Stability against breakup of charges (−1, −1, −1, +3, −1) of masses (5, 5, 5, 2, 1)

Five point charges move in continuous three-dimensional space, with H = Σ pᵢ²/2mᵢ + Σᵢ<ⱼ qᵢqⱼ/rᵢⱼ and ħ = 1. Particles 1 to 5 have charges −1, −1, −1, +3, −1 and masses 5, 5, 5, 2, 1. E is the bottom of the spectrum, at zero total momentum. No exclusion principle is imposed, as if identical particles were bosons or all had different internal states. Labels such as 14 name groups of particles. Is there a bound state, and by how much?

All bounds are rounded outwards (lower ones down, upper ones up). Percentages come from the printed numbers and, except the first trial function's, are rounded down.

By the HVZ theorem the continuum starts at the lowest breakup into two fragments. A trial energy proves binding only against lower bounds on those. A fragment with no attraction counts as 0, and a pair with attraction −g/r and ν = 1/mᵢ + 1/mⱼ has −g²/(2ν). Triples are bounded below by a verified local energy (Barta) or by their pairs, and quadruples by a splitting into triples. Upper bounds come from Gaussians or from their own breakups. Rounded outwards:
14, 24, 34: g = 3, ν = 0.7, energy [−6.428572, −6.428571]
45: g = 3, ν = 1.5, energy −3
124, 134, 234: [−11.236720, −11.215631], at least 74% below its pair 14
145, 245, 345: [−8.149920, −8.133632], at least 26% below its pair 14
1234: [−14.251801, −13.720902]
1245, 1345, 2345: [−11.918241, −11.730010]

The breakups, up to symmetry, are:
fragments | their charges | energy
1234 + 5 | 0, −1 | [−14.251801, −13.720902]
1245 + 3 | 0, −1 | [−11.918241, −11.730010]
124 + 35 | +1, −2 | [−11.236720, −11.215631]
145 + 23 | +1, −2 | [−8.149920, −8.133632]
125 + 34 | −3, +2 | [−6.428572, −6.428571]
123 + 45 | −3, +2 | −3
1235 + 4 | −4, +3 | 0
The lowest is 1234 + 5.

A first trial function is exp(−Σ aᵢⱼrᵢⱼ²), with a₁₄ = a₂₄ = a₃₄ = 3.0, a₄₅ = 0.0076 and the rest zero. Its kinetic energy is (3/2)Σaν ≈ (3/2)(3 × 3.0 × 0.7 + 0.0076 × 1.5) ≈ 9.47. Each ⟨1/r⟩ is √(8/(πΩ)), where Ω is the pair's resistance in a network of conductances aᵢⱼ: Ω₁₂ = Ω₁₃ = Ω₂₃ = 0.6667, Ω₁₄ = Ω₂₄ = Ω₃₄ = 0.3333, Ω₁₅ = Ω₂₅ = Ω₃₅ = 131.9, Ω₄₅ = 131.6. The potential energy is 3 × 1.954 − 9 × 2.764 + 3 × 0.1389 − 3 × 0.1391 ≈ −19.01. The total, about −9.54, is 33% short of −14.251801.

Sums of such Gaussians, symmetrized and with every aᵢⱼ locally optimized as a random search adds terms, under a growing cap on their widths, give in ball arithmetic the upper bounds U. Margins are relative, and rounded down.
Gaussians | U | margin below −14.251801 | below −13.720902 (no proof) | seconds
1 | −12.4264 | −12.9% | −9.44% | 0.2
4 | −13.6202 | −4.44% | −0.734% | 0.6
12 | −13.7113 | −3.80% | −0.0700% | 1.5
35 | −13.719714 | −3.74% | −0.00866% | 3.3
100 | −13.720688 | −3.73% | −0.00156% | 12
300 | −13.720840 | −3.73% | −4.52×10⁻⁴% | 67

The best U stays 6.2×10⁻⁵ above the fragments' upper bound, with ⟨r₁₅⟩ = 130 in the last trial state. So no binding is found, though these bounds don't exclude it. A separate splitting of H into triples gives E ≥ −14.535, so the binding energy is at most 0.815.